A particle in a polyiamond of 42 triangles

·· ▼A ▲B ·· ▲C ▼D ▲E ▼F ▲G ▼H ·· ··
▼I ▲J ▼K ▲L ▼M ▲N ▼O ▲P ▼Q ▲R ▼S ▲T
▲U ▼V ▲W ▼X ▲Y ▼Z ▲a ▼b ▲c ▼d ·· ··
▼e ▲f ▼g ▲h ▼i ▲j ▼k ▲l ▼m ·· ·· ··
·· ·· ▲n ▼o ·· ▼p ·· ·· ·· ·· ·· ··

These equilateral triangles of side 1 are joined along their common edges. Bound the lowest eigenvalue λ₁ of the continuum −∇² with hard walls. Which corners limit the accuracy?

Bounds are rounded outwards (lower ones down, upper ones up), and the tabulated levels μ are rounded down. Gaps come from the printed bounds.

The area is 21√3/2, so Faber–Krahn gives λ₁ ≥ 0.9990. Along the three lattice directions, chord lengths ℓ are at most (5, 5, 5) in Y, i and j; (6, 5, 4) in L, N, O and P; (5, 5, 4) in X, Z, a, b, h and k. Each chord costs at least π²/ℓ², |∇ψ|² is 2/3 of the three squared derivatives' sum, and no triangle, listed or not, has a smaller Σ1/ℓ² than the first, so λ₁ ≥ (2π²/3)(1/25 + 1/25 + 1/25) ≥ 0.7895.

Crouzeix–Raviart functions are linear on each triangle and match only at edge midpoints. Their lowest level μ obeys μu = 16u − 4s, where s sums u over the other edges of an edge's two triangles. By Collatz–Wielandt, the largest s/u for any positive u on the 51 inner edges bounds μ from below:

edge | u | s | s/u ≤
AB | 8 | 28 | 3.500
BK | 28 | 8 + 38 + 55 = 101 | 3.608
CD | 19 | 42 + 27 = 69 | 3.632
CM | 42 | 19 + 65 + 71 = 155 | 3.691
DE | 27 | 19 + 27 + 52 = 98 | 3.630
EF | 27 | 27 + 52 + 21 = 100 | 3.704
EO | 52 | 27 + 27 + 73 + 65 = 192 | 3.693
FG | 21 | 27 + 15 + 34 = 76 | 3.620
GH | 15 | 21 + 34 = 55 | 3.667
GQ | 34 | 21 + 15 + 53 + 34 = 123 | 3.618
IJ | 20 | 38 + 36 = 74 | 3.700
JK | 38 | 28 + 20 + 36 + 55 = 139 | 3.658
JV | 36 | 20 + 38 + 26 + 50 = 134 | 3.723
KL | 55 | 28 + 38 + 65 + 73 = 204 | 3.710
LM | 65 | 42 + 55 + 73 + 71 = 241 | 3.708
LX | 73 | 55 + 65 + 69 + 82 = 271 | 3.713
MN | 71 | 42 + 65 + 73 + 84 = 264 | 3.719
NO | 73 | 52 + 71 + 84 + 65 = 272 | 3.727
NZ | 84 | 71 + 73 + 87 + 82 = 313 | 3.727
OP | 65 | 52 + 73 + 53 + 64 = 242 | 3.724
PQ | 53 | 34 + 65 + 64 + 34 = 197 | 3.717
Pb | 64 | 65 + 53 + 70 + 50 = 238 | 3.719
QR | 34 | 34 + 53 + 17 + 21 = 125 | 3.677
RS | 17 | 34 + 21 + 5 = 60 | 3.530
Rd | 21 | 34 + 17 + 26 = 77 | 3.667
ST | 5 | 17 | 3.400
UV | 26 | 36 + 10 + 50 = 96 | 3.693
Ue | 10 | 26 + 11 = 37 | 3.700
VW | 50 | 36 + 26 + 69 + 52 = 183 | 3.660
WX | 69 | 73 + 50 + 52 + 82 = 257 | 3.725
Wg | 52 | 50 + 69 + 29 + 45 = 193 | 3.712
XY | 82 | 73 + 69 + 87 + 76 = 305 | 3.720
YZ | 87 | 84 + 82 + 76 + 82 = 324 | 3.725
Yi | 76 | 82 + 87 + 56 + 57 = 282 | 3.711
Za | 82 | 84 + 87 + 70 + 64 = 305 | 3.720
ab | 70 | 64 + 82 + 64 + 50 = 260 | 3.715
ak | 64 | 82 + 70 + 50 + 36 = 238 | 3.719
bc | 50 | 64 + 70 + 26 + 25 = 185 | 3.700
cd | 26 | 21 + 50 + 25 = 96 | 3.693
cm | 25 | 50 + 26 + 17 = 93 | 3.720
ef | 11 | 10 + 29 = 39 | 3.546
fg | 29 | 52 + 11 + 45 = 108 | 3.725
gh | 45 | 52 + 29 + 56 + 30 = 167 | 3.712
hi | 56 | 76 + 45 + 30 + 57 = 208 | 3.715
ho | 30 | 45 + 56 + 9 = 110 | 3.667
ij | 57 | 76 + 56 + 50 + 29 = 211 | 3.702
jk | 50 | 64 + 57 + 29 + 36 = 186 | 3.720
jp | 29 | 57 + 50 = 107 | 3.690
kl | 36 | 64 + 50 + 17 = 131 | 3.639
lm | 17 | 25 + 36 = 61 | 3.589
no | 9 | 30 | 3.334

So μ ≥ 16 − 4×313/84 = 23/21, from NZ. Liu's bound 1/λ₁ ≤ 1/μ + (0.1893h)² allows for what such functions miss on triangles of side h. With h = 1 it gives λ₁ ≥ 1.053. From above, take a continuous piecewise linear ψ with these values on the lattice with h = 1/2, where dots lie on the wall:

     ·   ·   ·       ·   ·   ·   ·   ·   ·   ·
       ·   0   ·   ·   5   7   6   5   2   ·
 ·   ·   ·   2   ·   8  12  13  11   7   ·   ·   ·
   ·   2   5   8  12  16  18  16  12   7   2   0   ·
     ·   5  10  14  18  20  19  16  11   5   ·   ·   ·
   ·   4   9  13  17  19  19  17  12   6   ·
 ·   2   6   9  13  15  16  15  11   6   ·
   ·   2   4   7   9  10   9   7   5   ·
     ·   ·   ·   3   ·   3   ·   ·   ·
           ·   1   ·   ·   ·
         ·   ·   ·       ·

With Σψ² = 7091 and Σψψ′ = 19398 over neighbouring pairs, λ₁ ≤ 32(21273 − 19398)/(21273 + 19398) ≤ 1.476. On finer meshes, the same two methods give:

h | edges | μ | lower | upper | gap/upper | time
1/2 | 228 | 1.283 | 1.268 | 1.464 | 13% | 20 ms
1/4 | 960 | 1.330 | 1.326 | 1.401 | 5.4% | 30 ms
1/8 | 3936 | 1.3492 | 1.348 | 1.378 | 2.2% | 90 ms
1/16 | 15936 | 1.357 | 1.356 | 1.369 | 0.95% | 1.0 s (also bounding λ₂ to λ₅)

The finest mesh also proves λ₂ ≥ ρ = 2.6. For a normalized trial state u of energy Λ < ρ and a field σ with div σ = −Λu, let η² = ∫|σ − ∇u|². Lehmann–Goerisch gives 1/λ₁ ≤ 1/Λ + ρη²/(Λ²(ρ − Λ)).

degree | triangles | η² | lower | upper Λ | gap/upper | time
2 | 168 | 0.0224 | 1.332 | 1.379 | 3.4% | 20 ms
4 | 168 | 0.0058 | 1.354 | 1.367 | 0.95% | 30 ms
2 | 344, graded | 0.00294 | 1.3591 | 1.3653 | 0.45% | 30 ms
4 | 520, graded | 2.72×10⁻⁵ | 1.362669 | 1.362727 | 0.0043% | 70 ms

At a corner of angle θ, ψ grows as r to the power 180°/θ. With degree 4 and no grading, the small triangles that touch singular corners hold these shares of η²:

corner shared by | angle | exponent | share
BCKLM | 300° | 3/5 | 37.1%
hijop | 300° | 3/5 | 28.3%
GHQRS | 300° | 3/5 | 12.3%
fghno | 300° | 3/5 | 10.5%
ABIJK | 300° | 3/5 | 5.5%
jklp | 240° | 3/4 | 3.9%
IJUV | 240° | 3/4 | 1.5%
RSTd | 240° | 3/4 | 0.5%
the other seven together | – | – | 0.1%

The rest of the mesh holds 0.3%.